Temple–Kato bounds from the top down for a Coulomb-plus-linear potential in three dimensions

(a) A particle in three dimensions has H = −∇² + V with V = r/5 − 10/r (ħ²/2m = 1). E₀ < E₁ < … are its levels among radial states. Starting from a crude lower bound on E₂, enclose E₁ and then E₀.
(b) As in (a), with V = r/2 − 10/r.

Bounds are rounded outwards (lower ones down, upper ones up). Gaps and percentages come from the rounded numbers as printed.

(a) Here ∇²ψ = ψ″ + 2ψ′/r, with weight r².

The Coulomb potential V₀ = −11/r has levels eₙ = −121/(4(n + 1)²). Since
  r(V − V₀ − 8/9) = r²/5 − 8r/9 + 1 = (1/5)(r − 20/9)² + 1/81 ≥ 0
min–max gives E₂ ≥ −121/36 + 8/9 = −89/36 > −5/2.

Write η for a state's mean energy and σ² for its variance. For χ = (r − 2/5)φ with φ = e^(−5r/2), (H + 6)χ = (r²/5 − 33r/100 + 1/10)φ. Averaging over the normalized φ², ⟨rⁿ⁺¹⟩/⟨rⁿ⟩ = (n + 3)/5, so ⟨r⟩ = 3/5, ⟨r²⟩ = 12/25, ⟨r³⟩ = 12/25 and ⟨r⁴⟩ = 72/125. Then
  ‖χ‖² = ⟨r² − 4r/5 + 4/25⟩ = 12/25 − 12/25 + 4/25 = 4/25
  (χ, (H + 6)χ) = ⟨r³/5 − 41r²/100 + 29r/125 − 1/25⟩ = 12/125 − 123/625 + 87/625 − 1/25 = −1/625
  ‖(H + 6)χ‖² = ⟨r⁴/25 − 33r³/250 + 1489r²/10000 − 33r/500 + 1/100⟩ = 72/3125 − 198/3125 + 4467/62500 − 99/2500 + 1/100 = 97/62500
so η₁ = −6 + (−1/625)/(4/25) = −601/100 and σ₁² = (97/62500)/(4/25) − (1/100)² = 6/625. As (H − E₁)(H + 5/2) ≥ 0, E₁ ≥ −601/100 − (6/625)/(−5/2 + 601/100) > −6.012736.

Now E₁ ≥ −13/2 serves in Temple's inequality for the lowest level. For ψ = φ = e^(−5r), (H + 25)ψ = (r/5)φ. Averaging over the normalized φ², ⟨rⁿ⁺¹⟩/⟨rⁿ⟩ = (n + 3)/10, so ⟨r⟩ = 3/10 and ⟨r²⟩ = 3/25. Then
  (ψ, (H + 25)ψ) = ⟨r/5⟩ = 3/50
  ‖(H + 25)ψ‖² = ⟨r²/25⟩ = 3/625
so η = −25 + 3/50 = −1247/50 and σ² = 3/625 − (3/50)² = 3/2500. Thus E₀ ≥ −1247/50 − (3/2500)/(−13/2 + 1247/50) > −24.940066.

Since E₀ ≤ −1247/50, also (H + 1247/50)(H − E₁) ≥ 0, and χ gives Kato's E₁ ≤ −601/100 + (6/625)/(−601/100 + 1247/50) < −6.009492.

So −24.940066 ≤ E₀ ≤ −24.940000, a gap of 0.00026% of the kinetic energy (25.1). Numerically (uncertified) E₀ ≈ −24.9400478. On the same scale the lower bound misses it by under 0.0001%, and the upper by 0.00019%. The interval −6.012736 ≤ E₁ ≤ −6.009492, around the numerical −6.0120323, is 0.017% of the numerical spacing.

(b) The Coulomb potential V₀ = −12/r has levels eₙ = −36/(n + 1)². Since
  r(V − V₀ − 2) = r²/2 − 2r + 2 = (1/2)(r − 2)² ≥ 0
min–max gives E₂ ≥ −4 + 2 = −2.

For χ = (r − 2/5)φ with φ = e^(−5r/2), (H + 6)χ = (r²/2 − 9r/20 + 1/10)φ. Averaging over the normalized φ², ⟨rⁿ⁺¹⟩/⟨rⁿ⟩ = (n + 3)/5, so ⟨r⟩ = 3/5, ⟨r²⟩ = 12/25, ⟨r³⟩ = 12/25 and ⟨r⁴⟩ = 72/125. Then
  ‖χ‖² = ⟨r² − 4r/5 + 4/25⟩ = 12/25 − 12/25 + 4/25 = 4/25
  (χ, (H + 6)χ) = ⟨r³/2 − 13r²/20 + 7r/25 − 1/25⟩ = 6/25 − 39/125 + 21/125 − 1/25 = 7/125
  ‖(H + 6)χ‖² = ⟨r⁴/4 − 9r³/20 + 121r²/400 − 9r/100 + 1/100⟩ = 18/125 − 27/125 + 363/2500 − 27/500 + 1/100 = 73/2500
so η₁ = −6 + (7/125)/(4/25) = −113/20 and σ₁² = (73/2500)/(4/25) − (7/20)² = 3/50. As (H − E₁)(H + 2) ≥ 0, E₁ ≥ −113/20 − (3/50)/(−2 + 113/20) = −8273/1460 > −5.66644.

Now E₁ ≥ −6 serves in Temple's inequality for the lowest level. For ψ = φ = e^(−5r), (H + 25)ψ = (r/2)φ. Averaging over the normalized φ², ⟨rⁿ⁺¹⟩/⟨rⁿ⟩ = (n + 3)/10, so ⟨r⟩ = 3/10 and ⟨r²⟩ = 3/25. Then
  (ψ, (H + 25)ψ) = ⟨r/2⟩ = 3/20
  ‖(H + 25)ψ‖² = ⟨r²/4⟩ = 3/100
so η = −25 + 3/20 = −497/20 and σ² = 3/100 − (3/20)² = 3/400. Thus E₀ ≥ −497/20 − (3/400)/(−6 + 497/20) = −46843/1885 > −24.85040.

Since E₀ ≤ −497/20, also (H + 497/20)(H − E₁) ≥ 0, and χ gives Kato's E₁ ≤ −113/20 + (3/50)/(−113/20 + 497/20) = −1807/320 < −5.64687.

So −24.85040 ≤ E₀ ≤ −24.85000, a gap of 0.0016% of the kinetic energy (25.1). Numerically (uncertified) E₀ ≈ −24.850297. On the same scale the lower bound misses it by 0.00041%, and the upper by 0.0012%. The interval −5.66644 ≤ E₁ ≤ −5.64687, around the numerical −5.662055, is 0.10% of the numerical spacing.